The Lipkin–Meshkov–Glick model with 10 fermions: bounds from sums of squares

Ten fermions occupy two 10-fold levels a distance 8 apart, in the multiplet of largest quasi-spin. They have the pair-scattering term −(S₊² + S₋²)/2 and an exchange term −0.5 (S_x² + S_y²). On the 11 states of S = 5, with [S_x, S_y] = iS_z,
H = −1.5 S_x² + 0.5 S_y² + 8 S_z.
Bound the lowest eigenvalue E.

Bounds are rounded outwards (lower ones down, upper ones up). Gaps and percentages come from the printed numbers, unless stated otherwise.

A coherent state along the unit vector n has ⟨S_x²⟩ = 22.5 n_x² + 2.5, so ⟨H⟩ = −33.75 n_x² + 11.25 n_y² + 40 n_z − 2.5. At n = (√0.6519, 0, −0.59), E ≤ −48.10. At the unrounded minimum the curvatures of ⟨H⟩/S are 8.759 and 18.00, so harmonic fluctuations would lower its −48.102 by (√18.00 − √8.759)²/4, to −48.514 (uncertified). With m the projection on the unrounded best n, the states m = 4 and 3 lie 13.4 and 24.8 above m = 5, and |⟨5|H|3⟩| ≈ 3.44. Mixing m ≥ 3 gives E ≤ −48.582, m ≥ 1 gives E ≤ −48.683 and m ≥ −3 gives E ≤ −48.828.

Berezin–Lieb. H is an integral over coherent-state projectors, which resolve the identity, of a function found by S_x → 6 n_x and S_x² → 6·6.5 n_x² − 3. So E is at least that function's minimum on the sphere. The function is −58.5 n_x² + 19.5 n_y² + 48 n_z + 3. Adding 58.5 (n² − 1) and completing squares, E ≥ 3 − 58.5 − 24²/58.5 ≥ −65.35.

Real squares. Adding 1.5 times the Casimir S_x² + S_y² + S_z² = 30 gives H + 45 = 2 S_y² + 1.5 S_z² + 8 S_z. Completing each square, E ≥ −45 − 4²/1.5 ≥ −55.67. Equality would need the sharp values S_y = 0 and S_z ≈ −2.67, against ΔS_x ΔS_y ≥ |⟨S_z⟩|/2 ≈ 1.335.

Complex squares are positive too, and bring in the commutators:
A = 0.005 S_x − 0.1 iS_y, A†A = 0.000025 S_x² + 0.01 S_y² + 0.0005 S_z,
B = 1.505 S_z + 3.95, B†B = 2.265025 S_z² + 11.8895 S_z + 15.6025.
With 1.505 times the Casimir,
H + 45.15 = 0.005 S_x² + 2.005 S_y² + 1.505 S_z² + 8 S_z = A†A/0.005 + B†B/1.505 + r S_y² − 3.95²/1.505,
where r = 2.005 − 0.1²/0.005 ≈ 0.0050 > 0. So E ≥ −45.15 − 3.95²/1.505 ≥ −55.52.

Diagonalization gives E ≤ −49.19509, which is about 1.09 below the best coherent state's −48.102. Gaps are shares of that 1.09. The ground state's unrounded moments give ⟨A†A/0.005⟩ ≈ 1.6, ⟨B†B/1.505⟩ ≈ 4.7 and ⟨r S_y²⟩ ≈ 0.0048. The harmonic estimate is too high by 62%. The best sums of squares of polynomials of degree d in the spin give these bounds, beside the (uncertified) moments of their dual solutions. Each row has its own certificate, which isn't printed, so d = 1 can beat the rounded squares above.
d | operators | E ≥ | gap | ⟨S_x²⟩ | ⟨S_y²⟩ | ⟨S_z²⟩ | ⟨S_z⟩ | time
1 | 4 | −55.51458 | 580% | 23.07 | 0.07 | 6.85 | −2.62 | 30 ms
2 | 9 | −49.28233 | 8.0% | 15.14 | 0.94 | 13.91 | −3.38 | 50 ms
3 | 16 | −49.19606 | 0.089% | 14.88 | 0.95 | 14.17 | −3.42 | 0.1 s
4 | 25 | −49.19510 | 0.00092% | 14.87 | 0.95 | 14.17 | −3.42 | 0.4 s
exact | – | −49.19510 | – | 14.87 | 0.95 | 14.17 | −3.42 | –

For other spins, with the linear terms multiplied by S/5, the energy, that scale and each method's gap are below. The row S = 5 uses the figures above, and the others unrounded ones.
S | E ≤ | scale | Berezin–Lieb | real squares | d = 1 | d = 2
5/2 | −13.02 | 0.942 | 909% | 294% | 281% | 0.16%
5 | −49.19 | 1.09 | 1482% | 594% | 580% | 8.0%
10 | −193.39 | 0.978 | 3239% | 1460% | 1442% | 38%
20 | −771.63 | 1.59 | 3884% | 1824% | 1812% | 24%